Cutting a C₉H₇ radical with two pentagons into fragments: lower bounds in the Hubbard model

The molecule is C₉H₇, with the SMILES [CH2]C1=C2C=CC=C2C=C1. Its nine carbons, numbered in that order, have one π orbital each, and the 10 bonds are 1–2–…–9, 2–9 and 3–7. The Hamiltonian is H = −t Σ hᵢⱼ + U Σ nᵢ↑nᵢ↓, where hᵢⱼ = Σσ (c†ᵢσ cⱼσ + h.c.) hops along a bond. Here t = 1 and U = 6, so energies are in units of t.

We bound E₀, the lowest energy of this finite lattice model with nine π electrons, using interacting pieces of at most six atoms.

Bounds are rounded outwards (lower ones down, upper ones up). Gaps and percentages come from the printed numbers.

From above, the best determinant found gives −2.941 and a Lanczos vector of spin 1/2 over 15,876 determinants gives E₀ ≤ −3.844, with a hopping energy of −7.03. For a lower bound, put xᵢ = nᵢ − 1 and qᵢ = xᵢ²/2. Since Σxᵢ = 0, the on-site terms equal 6Σqᵢ, and any multiple μΣxᵢ can be subtracted. If H is cut into pieces, E₀ is at least the sum of their lowest eigenvalues, each taken over all electron numbers N and spins S (Anderson's bound).

Start with the stars (an atom and its neighbours). A piece that lies inside a larger one is dropped. Each term is shared equally among those of the eight pieces that contain it. Here μ = 0. Like pieces share a row.

piece | how many | N, S | energy ≥
−h₁₂ − (1/2)(h₂₃ + h₂₉) + 6q₁ + 2(q₂ + q₉) + (3/2)q₃ | 1 | 4, 1 | −1.13068
−(1/2)(h₂₃ + h₃₄ + h₃₇) + 2(q₂ + q₄) + (3/2)(q₃ + q₇) | 2 | 4, 1 | −0.90854
−(1/2)(h₂₉ + h₈₉) + 2(q₂ + q₈ + q₉) | 2 | 3, 1/2 | −0.61804
−(1/2)(h₃₄ + h₄₅) + (3/2)q₃ + 2(q₄ + q₅) | 3 | 3, 1/2 | −0.64999

So E₀ ≥ −1.13068 − 2×0.90854 − 2×0.61804 − 3×0.64999 = −6.13381. The pieces' ground states disagree: ⟨h₂₉⟩ is 0.68 in {1, 2, 3, 9} but 1.05 in {2, 8, 9} (the trial state has 0.60), and ⟨q₃⟩ is 0.042 in {1, 2, 3, 9} but 0.141 in {2, 3, 4, 7} (the trial state has 0.067). Moving a little of a term to the piece where it contributes the higher energy raises the sum.

The next table tunes the shares, then adds a free-electron piece that spans the whole graph (its minimum is −Σ|one-electron levels|), and then lets overlapping pieces trade terms Sᵢ·Sⱼ, xᵢxⱼ and longer hops that cancel in the sum. Each entry has its own tuned μ. A linking piece is a bond that those rings miss, with its neighbours if that makes at most six.

pieces | how many | atoms in each | equal | tuned | free piece | trades | gap/hopping energy | seconds
bonds | 10 | 2 | −10.735 | −10.630 | −8.763 | −8.763 | 70% | 0.4
stars | 8 | 3–4 | −6.134 | −5.052 | −5.052 | −5.017 | 17% | 0.9
connected triples | 14 | 3 | −6.857 | −5.971 | −5.971 | −5.906 | 29% | 1.6
pentagons with linking pieces | 3 | 4–5 | −4.861 | −4.604 | −4.604 | −4.533 | 9.8% | 1
connected sets of four | 22 | 4 | −6.738 | −4.869 | −4.869 | −4.426 | 8.3% | 12
bonds with all their neighbours | 9 | 4–6 | −5.897 | −4.665 | −4.665 | −4.211 | 5.2% | 18

For the bonds with all their neighbours, the three steps remove 60%, 0% and 22% of the equal shares' gap. The connected sets of four end above the pentagons with linking pieces, although the latter have up to five atoms.

Here is a whole certificate on the pentagons with linking pieces, with the shares from the column “trades” rounded. Here μ = 0.05. One piece is left with no terms. A piece's slack is its mean in the trial state less its bound.

piece | copies | N, S | energy ≥ | slack
−h₁₂ − 0.55h₂₃ − 0.5h₂₉ − 0.05h₃₉ + 6q₁ + 5.6q₂ + 0.85q₃ + 0.15q₉ − 0.05(x₁ + x₃ + x₉) − 0.1x₂ + 0.95x₂x₃ − 0.05x₂x₉ − 0.7x₃x₉ + 0.35(S₂·S₃ + S₂·S₉ + S₃·S₉) | 1 | 6, 0 | −1.099 | 0.127
−0.45h₂₃ − 0.5h₂₉ − 0.35h₃₇ + 0.05h₃₉ − (h₇₈ + h₈₉) + 0.4q₂ + 1.7q₃ + 3.05q₇ + 6q₈ + 5.85q₉ + 0.05x₂ − 0.05(x₇ + x₈) − 0.95x₂x₃ + 0.05x₂x₉ + 0.1x₃x₇ + 0.7x₃x₉ − 0.35(S₂·S₃ + S₂·S₉ + S₃·S₉) + 0.05S₃·S₇ | 1 | 5, 1/2 | −1.333 | 0.279
−(h₃₄ + h₄₅ + h₅₆ + h₆₇) − 0.65h₃₇ + 3.45q₃ + 6(q₄ + q₅ + q₆) + 2.95q₇ − 0.05(x₄ + x₅ + x₆) − 0.1x₃x₇ − 0.05S₃·S₇ | 1 | 5, 1/2 | −2.115 | 0.296

So E₀ ≥ −1.099 − 1.333 − 2.115 = −4.547. The slacks add up to 0.702, which is this certificate's gap up to rounding, and 42% of that lies in the piece on {3, 4, 5, 6, 7}. The best entry in the table of all the cuts gives −4.211 ≤ E₀ ≤ −3.844.